Casimir inequalities for a spin-(½, ½, 1) Heisenberg strip with three sites, one triangle and one pentagon per cell

Each cell n ∈ ℤ has spins aₙ, bₙ and cₙ of lengths ½, ½ and 1 (ħ = 1), and

H = Σₙ [aₙ·bₙ + aₙ·cₙ − 2 bₙ·cₙ + bₙ·aₙ₊₁ + cₙ·aₙ₊₂].

Bound the ground-state energy per cell, e, in exact rationals by adding angular momenta.

Bounds and percentage ranges are rounded outwards (lower ends down, upper ends up), but a fraction's decimal after ≈ is rounded to the nearest. The gap and percentages come from the printed bounds.

Averaged over n, let x = ⟨aₙ·bₙ⟩, y = ⟨aₙ·cₙ⟩, z = ⟨bₙ·cₙ⟩, u = ⟨bₙ·aₙ₊₁⟩ and v = ⟨cₙ·aₙ₊₂⟩, so that e = x + y − 2z + u + v. A block here is two groups of spins, with one coupling inside each and one between them. The pairs in a group of total length A add up to [A(A + 1) − Σs(s + 1)]/2, and groups of lengths A ≥ B have a scalar product in [−B(A + 1), AB]. A block's lowest level is a linear inequality on the means, and a linear program combines these.

Single bonds give x ≥ −3/4, y ≥ −1, z ≤ 1/2, u ≥ −3/4 and v ≥ −1, so e ≥ −3/4 − 1 − 1 − 3/4 − 1 = −9/2 = −4.5.

Blocks of three spins:
- a₃·(c₁ + b₃) ≥ −½×(3/2 + 1), so x + v ≥ −5/4 (the last optimum had −7/4).
- a₂·(b₁ + c₂) ≥ −½×(3/2 + 1), so y + u ≥ −5/4 (was −7/4).
Then e = (x + v) + (y + u) − 2z ≥ −5/4 − 5/4 − 1 = −7/2 = −3.5. An optimal point is x = −1/2, y = −3/4, z = 1/2, u = −1/2, v = −3/4.

Blocks of four spins:
- a₂·(b₁ + b₂ + c₂) ≥ −½×(2 + 1), so x + y + u ≥ −3/2 (was −7/4).
- a₃·(c₁ + b₃ + c₃) ≥ −½×(5/2 + 1), so x + y + v ≥ −7/4 (was −2).
- a₃·(c₁ + b₂ + b₃) ≥ −½×(2 + 1), so x + u + v ≥ −3/2 (was −7/4).
- a₃·(c₁ + b₂ + c₃) ≥ −½×(5/2 + 1), so y + u + v ≥ −7/4 (was −2).
Then e = (1/3)(x + y + u) + (1/3)(x + y + v) + (1/3)(x + u + v) + (1/3)(y + u + v) − 2z ≥ −1/2 − 7/12 − 1/2 − 7/12 − 1 = −19/6 ≈ −3.1667. An optimal point is x = −5/12, y = −2/3, z = 1/2, u = −5/12, v = −2/3.

Blocks of five spins:
- a₃·(c₁ + b₂ + b₃ + c₃) ≥ −½×(3 + 1), so x + y + u + v ≥ −2 (was −13/6).
Then e = (x + y + u + v) − 2z ≥ −2 − 1 = −3. An optimal point is x = −1/4, y = −1/2, z = 1/2, u = −1/4, v = −1. Such blocks of six gain nothing in x, y, z, u and v alone.

All two-group blocks of up to six among nine consecutive spins (ordered a₁, b₁, c₁, a₂, …), with 24 unknowns, stay at −3.

From above, take products of blocks in which two groups at full length are coupled to their least total spin. The projection theorem gives the moments, and a bond between blocks has their product. Periods of 1, 2 and 3 cells were searched.
- Single spins, repeated every cell: point a₁ up and b₁, c₁ down. Then x = −1/4, y = −1/2, z = 1/2, u = −1/4 and v = −1/2, so e ≤ −5/2 = −2.5.
- Pairs: nothing lower was found.
- Up to five spins, repeated every three cells: couple b₁ + b₂ + c₂ (spin 2) with a₂ to total spin 3/2, pointing down, so that, for example, ⟨b₁·a₂⟩ = −3/8, ⟨a₂·c₂⟩ = −3/4, ⟨bᶻ₁⟩ = −9/20, ⟨cᶻ₂⟩ = −9/10 and ⟨aᶻ₂⟩ = 3/10; couple c₁ + b₃ + c₃ (spin 5/2) with a₃ to total spin 2, pointing down, so that, for example, ⟨a₃·b₃⟩ = −7/20, ⟨c₁·a₃⟩ = −7/10, ⟨bᶻ₃⟩ = −7/15, ⟨cᶻ₁⟩ = −14/15 and ⟨aᶻ₃⟩ = 1/3; point a₁ up. Then x = (−9/40 − 3/8 − 7/20)/3 = −19/60, y = (−7/15 − 3/4 − 7/10)/3 = −23/36, z = (21/50 + 2×1/2)/3 = 71/150, u = (−3/8 − 3/20 − 7/30)/3 = −91/360 and v = (−7/10 − 9/20 − 7/25)/3 = −143/300, so e ≤ −1579/600 ≈ −2.6317.

Numerically, locally translation-invariant density matrices on 9 spins certify e ≥ −2.938 (0.7 s for the best cluster tried), and a matrix-product state of bond dimension 32 certifies e ≤ −2.912 (1 s). The gap between the rational bounds −3 and −1579/600 is 0.368, about 13% of |e| ≈ 2.912. By the numerical bounds, the rational lower bound's own error is 16 to 24% of that gap.

The matrix-product state has x = −0.3416, y = −0.6805, z = 0.4887, u = −0.2874 and v = −0.6260 (uncertified). Its excess over −3, which includes its own error, is the sum of each inequality's slack times its multiplier:

inequality | slack | multiplier | product
x + y + u + v ≥ −2 | 0.0645 | 1 | 0.0645
z ≤ 1/2 | 0.0113 | 2 | 0.0226

These products, from the rounded means, add up to 0.0871.